Temple's bound for an excited level of an electron and 7 charges in a centred hexagon

Centre 1 (charge 1) is at (0,0,0); centres 2–7 (charge −0.1) are at height z = 0, 3 from the z axis, at azimuths 0°, 60°, …, 300°. They are held fixed. An electron in ℝ³, at distances r₁, …, r₇ from them, has H = −½Δ − 1/r₁ + 0.1/r₂ + … + 0.1/r₇ in atomic units. We enclose the lowest level E that transforms like z under D₆h, about the centroid, from a trial function's mean ⟨H⟩ and variance σ².

Bounds are rounded outwards (lower ones down, upper ones up), and gaps come from the printed numbers. Each basis's ⟨H⟩ and Eckart's numerator are rounded up, and ρ and Eckart's denominator down.

The point group D₆h makes the sites within {2–7} equivalent. The distances, which the sums use unrounded, are
site | to 1 | to 2 | to 3 | to 4 | to 5 | to 6 | to 7 | others' charge/distance, summed
1 | 0 | 3 | 3 | 3 | 3 | 3 | 3 | −0.200
2 | 3 | 0 | 3 | 5.20 | 6 | 5.20 | 3 | 0.212

All trial functions below have E's symmetry. If ρ is at most the next level of that symmetry, then ⟨(H−E)(H−ρ)⟩ ≥ 0, so E ≥ ⟨H⟩ − σ²/(ρ − ⟨H⟩) once ⟨H⟩ < ρ. Birman–Schwinger with N Sturmian shells on each of the 7 sites and a bounded tail certifies these floors under the first three such levels:
N | lowest | second | third | time
2 | −0.0642 | −0.0556 | −0.0556 | 10 ms
4 | −0.0297 | −0.0201 | −0.0201 | 60 ms
6 | −0.0253 | −0.0127 | −0.0103 | 60 ms
8 | −0.0246 | −0.0107 | −0.00701 | 60 ms
12 | −0.0243 | −0.0102 | −0.00566 | 0.3 s
18 | −0.02415 | −0.01005 | −0.005499 | 2.2 s
So take ρ = −0.0101.

Now give each site Gaussians with exponents 0.001×2.5ʲ, j = 0–16 for p, 0–7 for d and 2–5 for f, and keep their combinations of that symmetry; the interval integrals take 13 s. Temple uses the Ritz vector, and Lehmann's bound is Temple's maximized over the basis, which grows in j or in angular momentum, whichever gives the smaller σ². The split is the percentage of σ² within 0.4 of a site, from 0.4 to 4, and beyond 4 (uncertified).
basis | size | ⟨H⟩ | σ² ≤ | split | Temple | Lehmann | its gap/(−E)
p, j≤4 | 10 | −0.02322 | 0.000361 | 2/89/9 | −0.0508 | −0.0245 | 5.3%
p, j≤6 | 14 | −0.024058 | 0.000147 | 16/83/1 | −0.03459 | −0.02445 | 1.6%
p, j≤8 | 18 | −0.024103 | 1.71×10⁻⁵ | 70/29/1 | −0.02533 | −0.02438 | 1.1%
p, j≤11 | 24 | −0.0241040 | 1.84×10⁻⁶ | 16/78/6 | −0.024236 | −0.024198 | 0.39%
pd, j≤11 | 32 | −0.0241051 | 5.69×10⁻⁷ | 55/35/10 | −0.024146 | −0.024141 | 0.15%
pd, j≤16 | 42 | −0.0241051 | 2.60×10⁻⁷ | <1/78/22 | −0.024124 | −0.024123 | 0.074%
pdf, j≤16 | 54 | −0.0241053 | 2.55×10⁻⁷ | 1/80/19 | −0.024124 | −0.024120 | 0.061%
In the last row Temple's bound is 2.55×10⁻⁷/0.0140 ≈ 1.8×10⁻⁵ under ⟨H⟩, and beats the Sturmian floor −0.02415.

Raising the top exponent from 1.5 to 24 divides σ² by 9.3 and lifts Temple's bound by 0.0011, while the unrounded ⟨H⟩ moves by 7×10⁻⁷. In the row p, j≤4, Lehmann's vector cuts Temple's error, measured from −0.0241053, 68-fold although only 24% of it is the wanted state; 76% is the last row's second Ritz state, at −0.0100.

Leaving out some of the 54 functions moves the two unrounded bounds as follows:
left out | ⟨H⟩ rises by | Lehmann falls by
j>8 | 6.2×10⁻⁷ | 0.00025
exponents up to 0.0025 | 8.7×10⁻⁶ | 4.7×10⁻⁶
d | 3.5×10⁻⁷ | 3.8×10⁻⁵
f | 1.9×10⁻⁷ | 2.6×10⁻⁶
those on {1} | 0.00021 | 0.00032
those on {2–7} | 3.8×10⁻⁶ | 0.00018

The second level's floor from N = 2, −0.0556, is under E itself and can't serve as ρ. With ρ = −0.0201 from N = 4, Temple's last gap would be 6.4×10⁻⁵ in place of 1.8×10⁻⁵. Lehmann's method with two levels under ρ = −0.0055 gives E ≥ −0.024117. Its floor for the second level of this symmetry, with the second Ritz value, puts that level in [−0.010023, −0.010003], which is [0.014082, 0.014114] above E. By Eckart's inequality, at most (⟨H⟩ − E)/(ρ − E) ≤ 1.2×10⁻⁵/0.0140 ≤ 0.00086 of the last Ritz vector's squared norm lies outside the true state. Altogether −0.024117 ≤ E ≤ −0.0241053.